Raising a lower bound with dressed operators: 5 electrons in 5 orbitals of SiN at 2.60 Å

SiN, with its nuclei 2.60 Å apart along z. We keep 5 electrons in 5 localized ROHF/cc-pVDZ orbitals of the doublet, and freeze the other 16. Filled in the mean field: 1 = πx(Si–N), 2 = πy(Si–N). Half filled: 3 = σ(Si–N). Empty: 4 = πx*(Si–N), 5 = πy*(Si–N).

Let a_p and b_p remove an up and a down electron from orbital p, and E_pq = a_p†a_q + b_p†b_q. Then H = Σ h_pq E_pq + ½ Σ (pq|rs) (E_pq E_rs − δ_qr E_ps) is defined by these rounded integrals, with h_pq = h_qp and (pq|rs) = (qp|rs) = (rs|pq). Any others are set to zero. That can drop small repulsion integrals, apart from their mean field, which we add to h. With that and the rounding, this H is only a model of the active space. Energies are in millihartree.
h11 = −1792, h22 = −1792, h33 = −2116, h44 = −1515, h55 = −1515, h14 = 476, h25 = 476
(11|11) = 393, (11|22) = 361, (11|33) = 426, (11|44) = 340, (11|55) = 315, (22|22) = 393, (22|33) = 426, (22|44) = 315, (22|55) = 340, (33|33) = 586, (33|44) = 346, (33|55) = 346, (44|44) = 341, (44|55) = 312, (55|55) = 341
(12|12) = 16, (13|13) = 21, (14|14) = 148, (15|15) = 12, (23|23) = 21, (24|24) = 12, (25|25) = 148, (34|34) = 13, (35|35) = 13, (45|45) = 14
(11|14) = −116, (11|25) = −102, (22|14) = −102, (22|25) = −116, (33|14) = −169, (33|25) = −169, (44|14) = −35, (44|25) = −35, (55|14) = −35, (55|25) = −35
(12|15) = −7, (12|24) = −7, (12|45) = 13, (13|34) = −13, (14|25) = 125, (15|24) = 12, (23|35) = −13

E₀ is the lowest energy of this finite-basis H for 5 electrons with total spin 1/2. ⟨H⟩ is linear in the moments γ_pq = ⟨E_pq⟩ and Γ(pq|rs) = ⟨E_pq E_rs⟩ − δ_qr γ_ps, the spin-free one- and two-electron reduced density matrices (RDMs). As H is real, we can take the state to be real, with γ_pq = γ_qp and Γ(pq|rs) = Γ(rs|pq) = Γ(qp|sr). Minimizing ⟨H⟩ over all values of the moments that meet a chosen set of necessary conditions is a semidefinite program, and gives a lower bound (the variational 2-RDM method, or bootstrap).

Our operators are the excitations E_pq, the triplet excitations M_pq = √6 b_p†a_q, the singlet pairs S_pq = b_q a_p + b_p a_q, the triplet pairs T_pq = √6 a_q a_p, the hole pairs S† and T†, and c_p = √2 a_p and c†. The square roots only clear fractions. Averaging a state over all directions of its spin leaves γ and Γ unchanged, so we always do so, for trial states too. Then γ and Γ determine the averages of our operators' products, through ⟨a_p†a_q⟩ = γ_pq/2, ⟨a_p†b_r†b_s a_q⟩ = [2Γ(pq|rs) + Γ(ps|rq)]/6 and ⟨a_p†a_r†a_s a_q⟩ = [Γ(pq|rs) − Γ(ps|rq)]/6, and the same with a and b exchanged.

The N-representability conditions that we impose are:
- Sum rules, two for the number of electrons and one for the total spin: Σ γ_pp = 5, Σ_r Γ(pq|rr) = 4γ_pq and Σ Γ(pq|qp) = −4.
- The square O†O has ⟨O†O⟩ ≥ 0 for every real combination O of the operators in a chosen basis, so that their moment matrix ⟨A†B⟩ is positive semidefinite. It has a block for each type of operator, and the constant 1 counts as type E. Complete blocks give the P (S, T), Q (S†, T†) and G (E, M) conditions.

For a cubic operator O, the three-body terms cancel in the anticommutator {O†, O} = O†O + OO†, which we take as its square. So ⟨{O†, O}⟩ ≥ 0 is one more condition on the same moments (Erdahl). Cubic operators in the basis get blocks of their own, with entries ⟨{A†, B}⟩. The blocks Ec and Ma hold the products E_pq c_r (spin 1/2) and M_pq a_r (spin 3/2), and if complete they give the T2 condition. Sc and Ta hold S_pq c_r (spin 1/2) and T_pq a_r (spin 3/2), and give T1. Not all are independent, as S_pq c_r + S_qr c_p + S_rp c_q = 0.

This H is small enough to diagonalize, so we do that first. To make a trial state, we take the main kets of the exact lowest state, and optimize and round their amplitudes. This trial state, which we don't normalize, gives an upper bound. In its kets, pq creates the singlet pair a_p†b_q† + a_q†b_p†, pp creates a_p†b_p†, and a lone p creates a_p†.
ψ = 50|11 22 3⟩ − 27|11 55 3⟩ − 27|22 44 3⟩ − 20|11 35 2⟩ − 20|22 34 1⟩ + 16|12 45 3⟩ + 16|44 55 3⟩ + 11|34 55 1⟩ + 11|35 44 2⟩ + 7|14 25 3⟩ − 5|11 25 3⟩ − 5|14 22 3⟩ + 4|14 55 3⟩ + 4|25 44 3⟩ + |13 25 4⟩ + |14 23 5⟩
Its energy is U ≈ −5632.673. The orbitals hold 1.41, 1.41, 1.00, 0.59 and 0.59 electrons. By the gap we mean U minus the lower bound, and by a gain or loss a rise or fall of the lower bound. We also use E₀ to judge our progress and decide when to stop.

We start with every linear and quadratic operator in the basis. The bound is then −5655.49.

The solver's cost grows with the size of the moment matrix, so here we add dressed operators: fixed combinations of up to 7 terms, each of which takes only one row. To find candidates, we take the matrix that each cubic block would have if it were complete, as 1 − θ times its value at the minimizer plus θ times its value in ψ. We search it for small submatrices with a negative eigenvalue, and round the lowest eigenvectors of the most promising. There are three ways to use each: imposing only its own square, adding it to the basis as one operator, so that it can mix with the others in its block, and adding each of its terms separately. Each way includes the one before. At each step we try each candidate as one operator, and keep the one that gains most. Afterwards we compare the three ways for the winner and a random sample of the others. Choices are made before rounding, and ties or very near ties are broken arbitrarily. Gains, losses and computed bounds follow from the rounded gaps, so a very small gain or loss shows as zero. Moments, matrix entries, weights and other diagnostics are each rounded from unrounded values, so they can disagree in the last digits, or show as zero when small. Numbers are computed in floating point unless they are called proved. Proved bounds are rounded outwards, and the windows between them come from the printed numbers. By the minimizer we mean the optimal moments, taken near their analytic centre if they aren't unique.

The dual solution is a certificate: it writes ⟨H⟩ as the bound plus nonnegative terms, such as weighted squares. A term's slack is its value in ψ, so the slacks add up to the gap and show where the bound, or ψ, falls short. In a tight certificate, an operator's square can therefore have a large weight only if the operator nearly annihilates ψ. A certificate's split into squares isn't unique, so squares that we quote in different places can come from different splits. If a square averages to −v at the minimizer, forcing it up to zero should raise the bound by about kv²/2, where k is its stiffness. A new operator often gains more than that, since it allows other squares too. One extra solve gives the stiffness of every square: 1/k = gᵀ(∇²Φ)⁻¹g, where g is the gradient of that average with respect to the independent moments, and Φ = −μ Σ log det is the interior-point solver's barrier, summed over the blocks and scalar inequalities, at the central path's point with μ = gap/200.

Step 1. The gap is 22.82. We try 9 candidates, and show 4.
Terms with most slack, taking at most one from each block: the square of E14 + E25 + 0.83 E44 − 1.95 + … with weight 83 has 16.
The minimizer has Γ(45|54) = 0.15 (−0.05 in ψ; coefficient 14 in ⟨H⟩, counting every term with this moment) and Γ(14|41) = −0.09 (−0.22 in ψ; coefficient 148 in ⟨H⟩). For A = T14a5 and B = T12a4,
⟨{A†, A}⟩ = 6 − 3γ11 − 3γ44 − 3γ55 + Γ(11|44) + Γ(11|55) − Γ(14|41) − Γ(15|51) + Γ(44|55) − Γ(45|54) = 0.01
⟨{A†, B}⟩ = 3γ25 − Γ(11|25) + Γ(12|51) + Γ(24|45) − Γ(25|44) = 0.089, ⟨{B†, B}⟩ = 6 − 3γ11 − 3γ22 − 3γ44 + Γ(11|22) + Γ(11|44) − Γ(12|21) − Γ(14|41) + Γ(22|44) − Γ(24|42) = 0.08
So O = A − 0.7B has ⟨{O†, O}⟩ = −0.075, against 0.35 in ψ.
θ | O | ⟨{O†, O}⟩ | in ψ | k | kv²/2 | gain from its square | as one operator | as separate terms
0 | E43c4 + E53c5 + 0.4 E44c3 + 0.4 E55c3 − 0.3 E13c4 − 0.3 E23c5 | −0.43 | 0.36 | 10 | 0.92 | 0.66 | 0.66 | 0.70
0 | E43c4 + 0.7 E53c5 + 0.4 E44c3 − 0.3 E13c4 + 0.3 E55c3 | −0.27 | 0.44 | 13 | 0.47 | 0.38 | 0.38 | 0.47
0.7 | S35c2 + 0.2 S22c3 − 0.2 S55c3 | −0.15 | 0.021 | 10 | 0.11 | 0.13 | 0.13 | 0.15
0 | T14a5 − 0.7 T12a4 | −0.075 | 0.35 | 7.7 | 0.02 | 0.03 | 0.03 | 0.04
We keep E43c4 + E53c5 + 0.4 E44c3 + 0.4 E55c3 − 0.3 E13c4 − 0.3 E23c5. To see why E53c5 and E23c5 go together, note that (E53c5)†|11 35 2⟩ = −2 (E23c5)†|11 22 3⟩ and (E53c5)†|11 25 3⟩ = (E23c5)†|11 22 3⟩. In ψ, |11 35 2⟩, |11 25 3⟩ and |11 22 3⟩ have amplitudes −20, −5 and 50, so they cancel in the adjoint of E53c5 − 0.7 E23c5. Its square averages to 0.39 in ψ, against 1.2 for E53c5 alone.

Step 2. The gap is 22.16. We try 13 candidates, and show 5.
The minimizer has Γ(14|25) = −0.43 (−0.09 in ψ; coefficient 250 in ⟨H⟩) and Γ(44|55) = 0.19 (0.38 in ψ). For A = S14c5, B = S11c2 and C = S44c5,
⟨{A†, A}⟩ = 4 − 2γ11 − 2γ44 − 2γ55 + 2Γ(11|44) + Γ(11|55) + 2Γ(14|41) + Γ(44|55) = 0.156
⟨{A†, B}⟩ = 2Γ(14|25) = −0.85, ⟨{B†, B}⟩ = 8 − 8γ11 − 4γ22 + 4Γ(11|11) + 4Γ(11|22) = 3.54
⟨{A†, C}⟩ = −4γ14 + 4Γ(14|44) + 2Γ(14|55) = −0.26, ⟨{B†, C}⟩ = 0, ⟨{C†, C}⟩ = 8 − 8γ44 − 4γ55 + 4Γ(44|44) + 4Γ(44|55) = 3.34
So O = A + 0.2B + 0.1C has ⟨{O†, O}⟩ = −0.061, against 0.10 in ψ.
θ | O | ⟨{O†, O}⟩ | in ψ | k | kv²/2 | gain from its square | as one operator | as separate terms
0 | E41c4 + 0.7 E51c5 + 0.6 E25c4 + 0.4 E14c4 + 0.4 E33c1 + 0.4 E52c4 + 0.2 E55c4 | −0.29 | 0.85 | 5.7 | 0.24 | 0.28 | 0.28 | 0.32
0.7 | E54c4 + 0.9 E21c4 − 0.8 E51c4 + 0.6 E21c1 − 0.3 E24c1 | −0.086 | 0.018 | 14 | 0.05 | 0.08 | 0.08 | 0.09
0 | M42a4 + 0.7 M52a5 + 0.6 M11a2 + 0.3 M14a5 + 0.3 M33a5 | −0.13 | 0.73 | 3.8 | 0.03 | 0.02 | 0.02 | 0.03
0.7 | S55c2 + 0.9 S22c5 − 0.5 S14c2 + 0.2 S24c1 + 0.2 S33c2 + 0.1 S11c2 | −0.11 | 0.014 | 2.5 | 0.02 | 0.02 | 0.02 | 0.02
0 | S14c5 + 0.2 S11c2 + 0.1 S44c5 | −0.061 | 0.10 | 27 | 0.05 | 0.08 | 0.08 | 0.11
We keep E41c4 + 0.7 E51c5 + 0.6 E25c4 + 0.4 E14c4 + 0.4 E33c1 + 0.4 E52c4 + 0.2 E55c4. Note that (E52c4)†|11 55 3⟩ = (E25c4)†|11 22 3⟩. These kets have amplitudes −27 and 50 in ψ, so they cancel in the adjoint of E52c4 + 0.54 E25c4. Its square averages to 0.36 in ψ, against 1.2 for E52c4 alone.

Step 3. The gap is 21.88. We try 14 candidates, and show 4.
The minimizer has Γ(24|42) = −0.46 (−0.32 in ψ; coefficient 12 in ⟨H⟩) and Γ(11|22) = 1.81 (2.01 in ψ). For A = S14c2, B = S24c1 and C = S11c2,
⟨{A†, A}⟩ = 4 − 2γ11 − 2γ22 − 2γ44 + Γ(11|22) + 2Γ(11|44) + 2Γ(14|41) + Γ(22|44) = 0.17
⟨{A†, B}⟩ = −2 + γ11 + γ22 + γ44 − Γ(11|44) + Γ(12|21) − Γ(14|41) − Γ(22|44) − Γ(24|42) = 0.18, ⟨{B†, B}⟩ = 4 − 2γ11 − 2γ22 − 2γ44 + Γ(11|22) + Γ(11|44) + 2Γ(22|44) + 2Γ(24|42) = 0.19
⟨{A†, C}⟩ = −4γ14 + 4Γ(11|14) + 2Γ(14|22) = 0.45, ⟨{B†, C}⟩ = 2γ14 − 2Γ(11|14) − 2Γ(12|24) − 2Γ(14|22) = −0.31, ⟨{C†, C}⟩ = 8 − 8γ11 − 4γ22 + 4Γ(11|11) + 4Γ(11|22) = 3.27
So O = A − 0.9B − 0.2C has ⟨{O†, O}⟩ = −0.16, against 0.24 in ψ.
θ | O | ⟨{O†, O}⟩ | in ψ | k | kv²/2 | gain from its square | as one operator | as separate terms
0 | E14c1 + 0.5 E11c4 + 0.5 E44c1 − 0.3 E14c4 + 0.3 E52c1 − 0.2 E22c1 − 0.2 E51c2 | −0.093 | 0.34 | 17 | 0.07 | 0.08 | 0.42 | 0.50
0 | S14c2 − 0.9 S24c1 − 0.2 S11c2 | −0.16 | 0.24 | 3.1 | 0.04 | 0.06 | 0.06 | 0.06
0 | S14c2 − 0.5 S24c1 − 0.2 S11c2 + 0.1 S44c5 | −0.15 | 0.18 | 8.2 | 0.09 | 0.09 | 0.09 | 0.11
0 | S25c1 + 0.4 S25c4 − 0.3 S15c2 + 0.2 S55c4 | −0.10 | 0.20 | 13 | 0.07 | 0.06 | 0.06 | 0.08
We keep E14c1 + 0.5 E11c4 + 0.5 E44c1 − 0.3 E14c4 + 0.3 E52c1 − 0.2 E22c1 − 0.2 E51c2. Note that (E14c4)†|11 22 3⟩ = −0.5 (E44c1)†|22 44 3⟩. These kets have amplitudes 50 and −27 in ψ, so they cancel in the adjoint of E14c4 − 0.93 E44c1. Its square averages to 0.78 in ψ, against 1.5 for E14c4 alone.

Step 4. The gap is 21.46. We try 12 candidates, and show 5.
The minimizer has Γ(24|42) = −0.42 (−0.32 in ψ; coefficient 12 in ⟨H⟩) and Γ(15|54) = 0.05 (−0.06 in ψ; coefficient 0 in ⟨H⟩). For A = E42c5, B = E15c2, C = E12c2 and D = E45c5,
⟨{A†, A}⟩ = 2γ44 + Γ(22|55) + 2Γ(24|42) − Γ(44|55) = 0.19
⟨{A†, B}⟩ = −γ14 − Γ(12|24) − Γ(15|54) = −0.135, ⟨{B†, B}⟩ = 2γ11 − Γ(11|22) + 2Γ(15|51) + Γ(22|55) = 0.27
⟨{A†, C}⟩ = −Γ(12|54) − Γ(14|52) = 0.35, ⟨{B†, C}⟩ = Γ(12|51) + Γ(22|25) = 0.13, ⟨{C†, C}⟩ = γ11 − Γ(11|22) + Γ(22|22) = 0.80
⟨{A†, D}⟩ = Γ(24|45) + Γ(25|55) = −0.09, ⟨{B†, D}⟩ = −Γ(12|54) − Γ(14|52) = 0.35, ⟨{C†, D}⟩ = 0, ⟨{D†, D}⟩ = γ44 − Γ(44|55) + Γ(55|55) = 0.69
So O = A + 0.8B − 0.5C − 0.3D has ⟨{O†, O}⟩ = −0.16, against 0.17 in ψ.
θ | O | ⟨{O†, O}⟩ | in ψ | k | kv²/2 | gain from its square | as one operator | as separate terms
0 | E25c2 + 0.5 E22c5 + 0.3 E41c2 + 0.3 E55c2 − 0.2 E42c1 − 0.1 E11c2 | −0.059 | 0.32 | 21 | 0.04 | 0.06 | 0.06 | 0.07
0.7 | E42c5 − 0.9 E45c5 − 0.6 E12c2 + 0.6 E15c2 − 0.4 E12c5 + 0.2 E15c5 − 0.2 E42c2 | −0.20 | 0.019 | 14 | 0.28 | 0.31 | 0.34 | 0.46
0 | E42c5 + 0.8 E15c2 − 0.5 E12c2 − 0.3 E45c5 | −0.16 | 0.17 | 8.0 | 0.10 | 0.13 | 0.15 | 0.18
0 | S35c2 − 0.9 S23c5 − 0.4 S55c3 | −0.45 | 0.46 | 0.73 | 0.07 | 0.01 | 0.01 | 0.03
0.7 | S35c2 − 0.6 S23c5 + 0.3 S22c3 − 0.3 S55c3 | −0.20 | 0.033 | 2.5 | 0.05 | 0.01 | 0.01 | 0.03
We keep E42c5 − 0.9 E45c5 − 0.6 E12c2 + 0.6 E15c2 − 0.4 E12c5 + 0.2 E15c5 − 0.2 E42c2. Note that (E12c5)†|12 45 3⟩ = 2 (E45c5)†|22 44 3⟩ and (E12c5)†|14 25 3⟩ = −(E45c5)†|22 44 3⟩. In ψ, |12 45 3⟩, |14 25 3⟩ and |22 44 3⟩ have amplitudes 16, 7 and −27, so they cancel in the adjoint of E12c5 + 0.93 E45c5. Its square averages to 0.0011 in ψ, against 0.53 for E12c5 alone.

Step 5. The gap is 21.12. We try 10 candidates, and show 5.
The minimizer has Γ(11|22) = 1.78 (2.01 in ψ) and Γ(14|25) = −0.38 (−0.09 in ψ; coefficient 250 in ⟨H⟩). For A = S14c2, B = S14c5, C = S24c1 and D = S44c5,
⟨{A†, A}⟩ = 4 − 2γ11 − 2γ22 − 2γ44 + Γ(11|22) + 2Γ(11|44) + 2Γ(14|41) + Γ(22|44) = 0.13
⟨{A†, B}⟩ = −2γ25 + Γ(11|25) + Γ(25|44) = −0.06, ⟨{B†, B}⟩ = 4 − 2γ11 − 2γ44 − 2γ55 + 2Γ(11|44) + Γ(11|55) + 2Γ(14|41) + Γ(44|55) = 0.30
⟨{A†, C}⟩ = −2 + γ11 + γ22 + γ44 − Γ(11|44) + Γ(12|21) − Γ(14|41) − Γ(22|44) − Γ(24|42) = 0.16, ⟨{B†, C}⟩ = γ25 + Γ(12|51) − Γ(24|45) − Γ(25|44) = 0.17, ⟨{C†, C}⟩ = 4 − 2γ11 − 2γ22 − 2γ44 + Γ(11|22) + Γ(11|44) + 2Γ(22|44) + 2Γ(24|42) = 0.30
⟨{A†, D}⟩ = 2Γ(14|25) = −0.77, ⟨{B†, D}⟩ = −4γ14 + 4Γ(14|44) + 2Γ(14|55) = −0.36, ⟨{C†, D}⟩ = 2Γ(15|24) = −0.51, ⟨{D†, D}⟩ = 8 − 8γ44 − 4γ55 + 4Γ(44|44) + 4Γ(44|55) = 3.78
So O = A + 0.5B − 0.4C + 0.2D has ⟨{O†, O}⟩ = −0.15, against 0.23 in ψ.
θ | O | ⟨{O†, O}⟩ | in ψ | k | kv²/2 | gain from its square | as one operator | as separate terms
0 | E25c2 + 0.5 E22c5 + 0.4 E55c2 + 0.3 E41c2 − 0.2 E11c2 − 0.2 E25c5 − 0.2 E42c1 | −0.10 | 0.32 | 18 | 0.09 | 0.12 | 0.12 | 0.17
0 | E25c2 + 0.5 E22c5 + 0.3 E41c2 − 0.2 E42c1 + 0.2 E55c2 | −0.051 | 0.34 | 20 | 0.03 | 0.03 | 0.03 | 0.04
0 | S14c2 + 0.5 S14c5 − 0.4 S24c1 + 0.2 S44c5 | −0.15 | 0.23 | 8.5 | 0.10 | 0.07 | 0.07 | 0.11
0.7 | S33c4 − 0.6 S11c4 | −0.062 | 0 | 1.8 | <0.01 | 0.00 | 0.00 | 0.00
0 | S25c1 + 0.6 S25c4 + 0.3 S55c4 | −0.089 | 0.17 | 22 | 0.09 | 0.08 | 0.08 | 0.09
We keep E25c2 + 0.5 E22c5 + 0.4 E55c2 + 0.3 E41c2 − 0.2 E11c2 − 0.2 E25c5 − 0.2 E42c1. Note that (E25c2)†|11 22 3⟩ = −0.5 (E22c5)†|11 22 3⟩. So this ket of ψ is annihilated by the adjoint of E25c2 + 0.5 E22c5. Its square averages to 0.17 in ψ, against 1.4 for E25c2 alone.

With 5 dressed operators, the bound is −5653.67 and the gap is 21.00. We stop here, because our limited search finds no candidate that gains much, though a wider one might. The operators' squares alone would leave a gap of 21.54, and their separate terms (33 operators) would leave 20.48.
For comparison, a greedy search with up to 5 plain operators, which also adds many operators at once and prunes them, ends up keeping none. It takes two steps, to a gap of 22.25 with 4 operators added, but we undo them because they gain less per operator than this search's threshold for a last step, about 1.5% of the gap. For the dressed operators the threshold was 0.5%, so the comparison isn't on equal terms.

Completing every cubic block would leave a gap of 17.53.

The sum-of-squares certificate for the conditions that we chose, rounded to rational numbers and verified in exact arithmetic, proves E₀ ≥ −5653.68. These are some of its main squares:
weight | operator | slack
83 | E25 + 0.95 E14 + 0.82 E44 − 1.95 + … | 15.1
20 | S23† − 0.56 S35† | 0.4
20 | S13† − 0.56 S34† | 0.4
15 | S45 + 0.49 S12 + 0.37 S24 + 0.34 S15 | 0.1
10 | S25† − 0.87 S22† − 0.4 S55† + 0.39 S14† + … | 0.1
10 | S14 + 0.89 S44 + 0.48 S25 + 0.45 S11 + … | 0.1

With the trial state, we have proved −5653.68 ≤ E₀ ≤ −5632.67, a window of 21.01. Our earlier diagonalization gave E₀ ≈ −5632.90, so the lower bound is off by 20.78 and the upper by 0.23.